Ground-state phase diagram of the hard-core lattice gas on the Cairo pentagonal lattice

The infinite Cairo pentagonal lattice has sites (0,0), (4,4) of type A and (1,−3), (−3,−1), (3,1), (−1,3) of type B, repeated with periods (8,0) and (0,8), with metric R² = x² + y². Each site has an occupation n = 0 or 1, and H = Σ V nᵢnⱼ − Σ μ nᵢ, counting each pair once, with couplings labelled by symmetry class. No two particles may form a pair of class 1.

class | R² | example | pairs per site
1 | 8 | (5,−1) to (3,1), B–B | 1/3
2 | 10 | (0,0) to (3,1), A–B | 4/3

Bound the ground-state energy per site, E₀, for all real V₂, μ_A and μ_B.

With spatial averages θ = ⟨n⟩ and P = ⟨nᵢnⱼ⟩, the energy per site is E = −(1/3)μ_A θ_A − (2/3)μ_B θ_B + (4/3)V₂P₂. An inequality that holds in every state of a small cluster can be averaged over all the cluster's symmetry images. That makes it a linear constraint on these moments in any configuration, periodic or not. Below, a, b, c, … are the values on a cluster's sites, in order, and brackets give the classes of their pairs.

On the pair a (0,0), b (3,1) [types AB; in class 2], L₁ = ⟨b(1−a)⟩ = θ_B − P₂ ≥ 0.
On the sites of L₁, L₂ = ⟨a(1−b)⟩ = θ_A − P₂ ≥ 0.
On (5,−1), (3,1) [types BB; excluded], L₃ = ⟨(1−a)(1−b)⟩ = 1 − 2θ_B ≥ 0.
On the sites of L₁, L₄ = ⟨(1−a)(1−b)⟩ = 1 − θ_A − θ_B + P₂ ≥ 0.
On the 5-site cluster a (4,4), b (3,1), c (0,0), d (−1,3), e (1,5) [types ABABB; de excluded; ab, bc, cd, ea in class 2], one of a = b, b = c, c = d, d ≠ e, e = a must fail. Their failure rates obey 4(θ_A + θ_B − 2P₂) + (1 − 2θ_B) ≥ 1, or L₅ = 2θ_A + θ_B − 4P₂ ≥ 0.
On a (0,0), b (−1,3), c (1,5), d (4,4), e (3,1) [types ABBAB; bc excluded; ab, cd, de, ea in 2], one of a ≠ b, b ≠ c, c ≠ d, d ≠ e, e ≠ a must fail. Their failure rates obey 4(1 − θ_A − θ_B + 2P₂) + (1 − 2θ_B) ≥ 1, or L₆ = 2 − 2θ_A − 3θ_B + 4P₂ ≥ 0.

These, with the obvious P₂ ≥ 0, enclose a polytope with 8 vertices. As E is linear, its least value at a vertex bounds E₀ from below.

vertex | k with Lₖ = 0 | θ_A | θ_B | P₂ | E
I | 1, 3, 4 | 1 | 1/2 | 1/2 | (2V₂ − μ_A − μ_B)/3
II | 1, 4, 6 | 1 | 0 | 0 | −μ_A/3
III | 2, 3 | 0 | 1/2 | 0 | −μ_B/3
IV | 1, 2, 5 | 0 | 0 | 0 | 0
V | 1, 3, 5 | 3/4 | 1/2 | 1/2 | (8V₂ − 3μ_A − 4μ_B)/12
VI | 3, 4, 6 | 3/4 | 1/2 | 1/4 | (4V₂ − 3μ_A − 4μ_B)/12
VII | 2, 3, 5 | 1/4 | 1/2 | 1/4 | (4V₂ − μ_A − 4μ_B)/12
VIII | 3, 6 | 1/4 | 1/2 | 0 | (−μ_A − 4μ_B)/12

Periodic structures realize these:
I: vacancies only where x ≡ 1 mod 4 (6-site cell).
II: particles on type A and vacancies on type B.
III: particles only where x ≡ 3 mod 4 (6-site cell).
IV: the empty lattice.
V: vacancies only at (1,−3), (−3,−1), (0,0), (3,1), (−1,3), with periods (8,8), (8,−8) (12-site cell).
VI: vacancies only at (1,−3), (5,−1), (−5,1), (−1,3), (4,4), with periods (8,8), (8,−8) (12-site cell).
VII: particles only at (1,−3), (−3,−1), (0,0), (3,1), (−1,3), with periods (8,8), (8,−8) (12-site cell).
VIII: particles only at (5,−1), (0,0), (−5,1), (7,3), (1,5), with periods (8,8), (8,−8) (12-site cell).

As all 8 are realized, the bound is always exact. A realized vertex is a ground state wherever no adjacent vertex (in brackets) is lower, for example:
II: 2V₂ ≥ μ_B (I), μ_A ≥ 0 (IV), 4V₂ + μ_A ≥ 4μ_B (VI), 3μ_A ≥ 4μ_B (VIII).
III: μ_B ≥ 0 (IV), 4V₂ ≥ μ_A (VII), μ_A ≤ 0 (VIII).
IV: μ_A ≤ 0 (II), μ_B ≤ 0 (III), 8V₂ ≥ 3μ_A + 4μ_B (V), 4V₂ ≥ μ_A + 4μ_B (VII).
V: μ_A ≤ 0 (I), 3μ_A + 4μ_B ≥ 8V₂ (IV), μ_A ≥ 2V₂ (VII).
VI: 4V₂ ≥ μ_A (I), 4μ_B ≥ 4V₂ + μ_A (II), μ_A ≥ 2V₂ (VIII).
VII: μ_A ≥ 4V₂ (III), μ_A + 4μ_B ≥ 4V₂ (IV), 2V₂ ≥ μ_A (V).
VIII: 4μ_B ≥ 3μ_A (II), μ_A ≥ 0 (III), 2V₂ ≥ μ_A (VI).

The last table starts from the box in which each moment has its own range, and admits the Lₖ by cluster size. It counts the region's vertices and those that a structure realizes. The searches whose results were kept took under 0.01 s, with candidate clusters and inequalities already listed.

inequalities | vertices | realized | relative volume
none | 8 | 2 | 13.7
up to 2 sites | 6 | 4 | 1.14
up to 5 sites | 8 | 8 | 1.00